Borromean windows of AAABC and its parts, in soft-core wells

Particles move in the three-dimensional continuum at zero total momentum, with H = Σkᵢpᵢ² + gΣxᵢⱼ v(rᵢⱼ), p = −i∇ and v(r) = 2 exp(−(r/0.5)²) − exp(−r²). Here k = ħ²/2m is 1/5 for A, 1/3 for B and 1 for C, and x is 0 for AA, 1 for AB, 2.2 for AC and 2 for BC. Like particles are bosons. For AAB, AAC, ABC, AAAB, AAAC, AABC and AAABC, numbered as written, bound the critical g above which H has negative spectrum. Which can be bound while none of their parts is?

Bounds are rounded outwards (lower ones down, upper ones up), which can only narrow a proved window. The table's ratios come from the printed bounds, and are also rounded outwards.

Counting nodes at zero energy shows that p² + gv first binds at g₀ ∈ [4.1876, 4.1877]. So a pair binds at g₀(kᵢ + kⱼ)/x, which is in [2.233, 2.234] for AB, [2.284, 2.285] for AC and [2.791, 2.792] for BC.
If the kinetic energy T is at least Σaᵢⱼpᵢⱼ², with each pᵢⱼ conjugate to rᵢⱼ, then H ≥ 0 for g ≤ g₀ min(a/x). The naive shares (kᵢ + kⱼ)/(number of bodies − 1) drop each pair's overall motion, and Hall and Post's (kᵢ + kⱼ)(mᵢ + mⱼ)/Σm do not. Better still, take a simplex with squared edges Dᵢⱼ, put (Dⱼₗ − Dᵢₗ)/2Dᵢⱼ of each spectator's pₗ into pᵢⱼ, match T whenever pᵢ = −pⱼ and the rest vanish, and tune D until a is nearly proportional to x. Shares and their equations are exact rationals, used unrounded, and decimals of a/x are rounded down. In the other direction, a trial state has negative energy above g = ⟨T⟩/⟨−Σxv⟩.

AAB. For AB, the naive a/x = 4/15 gives 1.116, and Hall and Post's 0.3282 gives 1.374. Edges D₁₂ = 35 and D₁₃ = 27 give p₁₂ = (p₁ − p₂)/2 and p₁₃ = (p₁ − p₃)/2 − (4/27)p₂. Matching needs
a₁₂ + 0.8402 a₁₃ ≈ 0.4
(1/4) a₁₂ + 1.1238 a₁₃ ≈ 0.5333
so T ≈ 0.001551 p₁₂² + 0.4742 (p₁₃² + p₂₃²). Now a/x ≥ 0.4742, and nothing binds up to 1.985.

AAC. For AC, the naive a/x = 3/11 gives 1.142, and Hall and Post's 0.2975 gives 1.245. Edges D₁₂ = 24 and D₁₃ = 26 give p₁₂ = (p₁ − p₂)/2 and p₁₃ = (p₁ − p₃)/2 + (1/26)p₂. Matching needs
a₁₂ + 0.4260 a₁₃ ≈ 0.4
(1/4) a₁₂ + 1.2899 a₁₃ ≈ 1.2
so T = 0.004 p₁₂² + 0.9295 (p₁₃² + p₂₃²). Now a/x ≥ 0.4225, and nothing binds up to 1.769.

ABC. For AB, AC and BC, the naive a/x = (4/15, 3/11, 1/3) gives 1.116, and Hall and Post's (0.4740, 4/11, 8/27) gives 1.240. Edges D₁₂ = 44, D₁₃ = 65 and D₂₃ = 74 give p₁₂ = (p₁ − p₂)/2 + (9/88)p₃, p₁₃ = (p₁ − p₃)/2 + (3/13)p₂ and p₂₃ = (p₂ − p₃)/2 + (21/148)p₁. Matching needs
a₁₂ + 0.0725 a₁₃ + 0.1282 a₂₃ ≈ 0.5333
0.1582 a₁₂ + a₁₃ + 0.4120 a₂₃ ≈ 1.2
0.3627 a₁₂ + 0.5340 a₁₃ + a₂₃ ≈ 1.333
so T ≈ 0.3765 p₁₂² + 0.8300 p₁₃² + 0.7535 p₂₃². Now a/x ≥ (0.3765, 0.3772, 0.3767), and nothing binds up to 1.576.

AAAB. For AB, the naive a/x = 8/45 gives 0.744, and Hall and Post's 0.2370 gives 0.992. Edges D₁₂ = 31 and D₁₄ = 23 give p₁₂ = (p₁ − p₂)/2 and p₁₄ = (p₁ − p₄)/2 − (4/23)(p₂ + p₃). Matching needs
(3/2) a₁₂ + 0.9083 a₁₄ ≈ 0.4
(1/2) a₁₂ + 1.2127 a₁₄ ≈ 0.5333
so T ≈ 0.0004617 (p₁₂² + p₁₃² + p₂₃²) + 0.4396 (p₁₄² + p₂₄² + p₃₄²). Now a/x ≥ 0.4396, and nothing binds up to 1.840.

AAAC. For AC, the naive a/x = 2/11 gives 0.761, and Hall and Post's 9/44 gives 0.856. Edges D₁₂ = 600 and D₁₄ = 601 give p₁₂ = (p₁ − p₂)/2 and p₁₄ = (p₁ − p₄)/2 + (1/1202)(p₂ + p₃). Matching needs
(3/2) a₁₂ + 0.4983 a₁₄ ≈ 0.4
(1/2) a₁₂ + 1.5017 a₁₄ ≈ 1.2
so T ≈ 0.001328 (p₁₂² + p₁₃² + p₂₃²) + 0.7987 (p₁₄² + p₂₄² + p₃₄²). Now a/x ≥ 0.3630, and nothing binds up to 1.520.

AABC. For AB, AC and BC, the naive a/x = (8/45, 2/11, 2/9) gives 0.744, and Hall and Post's (0.3047, 0.2337, 4/21) gives 0.797. Edges D₁₂ = 72, D₁₃ = 66, D₁₄ = 89 and D₃₄ = 93 give p₁₂ = (p₁ − p₂)/2, p₁₃ = (p₁ − p₃)/2 − (1/22)p₂ + (1/33)p₄, p₁₄ = (p₁ − p₄)/2 + (17/178)p₂ + (27/178)p₃ and p₃₄ = (p₃ − p₄)/2 + (23/186)(p₁ + p₂). Matching needs
a₁₂ + 0.5950 a₁₃ + 0.3272 a₁₄ ≈ 0.4
(1/4) a₁₂ + 1.2066 a₁₃ + 0.1245 a₁₄ + 0.1416 a₃₄ ≈ 0.5333
(1/4) a₁₂ + 0.2264 a₁₃ + 1.3546 a₁₄ + 0.3889 a₃₄ ≈ 1.2
0.5624 a₁₃ + 0.8494 a₁₄ + a₃₄ ≈ 1.333
so T ≈ 0.003307 p₁₂² + 0.3025 (p₁₃² + p₂₃²) + 0.6622 (p₁₄² + p₂₄²) + 0.6007 p₃₄². Now a/x ≥ (0.3024, 0.3010, 0.3003), and nothing binds up to 1.257.

AAABC. For AB, AC and BC, the naive a/x = (2/15, 3/22, 1/6) gives 0.558, and Hall and Post's (0.2245, 0.1722, 0.1403) gives 0.587. Edges D₁₂ = 40, D₁₄ = 35, D₁₅ = 45 and D₄₅ = 44 give p₁₂ = (p₁ − p₂)/2, p₁₄ = (p₁ − p₄)/2 − (1/14)(p₂ + p₃) − (1/70)p₅, p₁₅ = (p₁ − p₅)/2 + (1/18)(p₂ + p₃) + (1/10)p₄ and p₄₅ = (p₄ − p₅)/2 + (5/44)(p₁ + p₂ + p₃). Matching needs
(3/2) a₁₂ + (32/49) a₁₄ + (32/81) a₁₅ = 0.4
(1/2) a₁₂ + (67/49) a₁₄ + 0.1640 a₁₅ + 0.1493 a₄₅ ≈ 0.5333
(1/2) a₁₂ + 0.2710 a₁₄ + (131/81) a₁₅ + 0.3765 a₄₅ ≈ 1.2
0.7078 a₁₄ + (27/25) a₁₅ + a₄₅ ≈ 1.333
so T ≈ 0.0003793 (p₁₂² + p₁₃² + p₂₃²) + 0.2636 (p₁₄² + p₂₄² + p₃₄²) + 0.5754 (p₁₅² + p₂₅² + p₃₅²) + 0.5254 p₄₅². Now a/x ≥ (0.2635, 0.2615, 0.2626), and nothing binds up to 1.095.

Sums of correlated Gaussians (their number and time in brackets) give upper bounds. The last column is the critical g relative to the g at which one of the cluster's pairs first binds, so it is at most 1.
cluster | critical g ≥ | ≤, small basis | ≤, large basis | ratio
AAB | 1.985 | 2.204 (8, 0.1 s) | 2.181 (32, 1.1 s) | [0.888, 0.977]
AAC | 1.769 | 2.066 (8, 0.08 s) | 2.056 (32, 0.7 s) | [0.774, 0.901]
ABC | 1.576 | 1.932 (8, 0.07 s) | 1.882 (32, 0.4 s) | [0.705, 0.843]
AAAB | 1.840 | 2.136 (6, 0.1 s) | 2.108 (28, 2.2 s) | [0.823, 0.945]
AAAC | 1.520 | 1.867 (6, 0.2 s) | 1.856 (28, 2.9 s) | [0.665, 0.813]
AABC | 1.257 | 1.599 (10, 0.2 s) | 1.585 (48, 2.7 s) | [0.562, 0.710]
AAABC | 1.095 | 1.438 (6, 0.2 s) | 1.411 (28, 5.8 s) | [0.490, 0.632]
AAB is bound with no bound part for 2.181 < g ≤ 2.233. AAC is bound with no bound part for 2.056 < g ≤ 2.284. ABC is bound with no bound part for 1.882 < g ≤ 2.233. AAAB has negative spectrum before any pair does, but AAB is only excluded up to 1.985, so which of them binds first is undecided. AAAC has negative spectrum before any pair does, but AAC is only excluded up to 1.769, so which of them binds first is undecided. AABC has negative spectrum before any pair does, but ABC is only excluded up to 1.576, so which of them binds first is undecided. AAABC has negative spectrum before any pair does, but AABC is only excluded up to 1.257, so which of them binds first is undecided.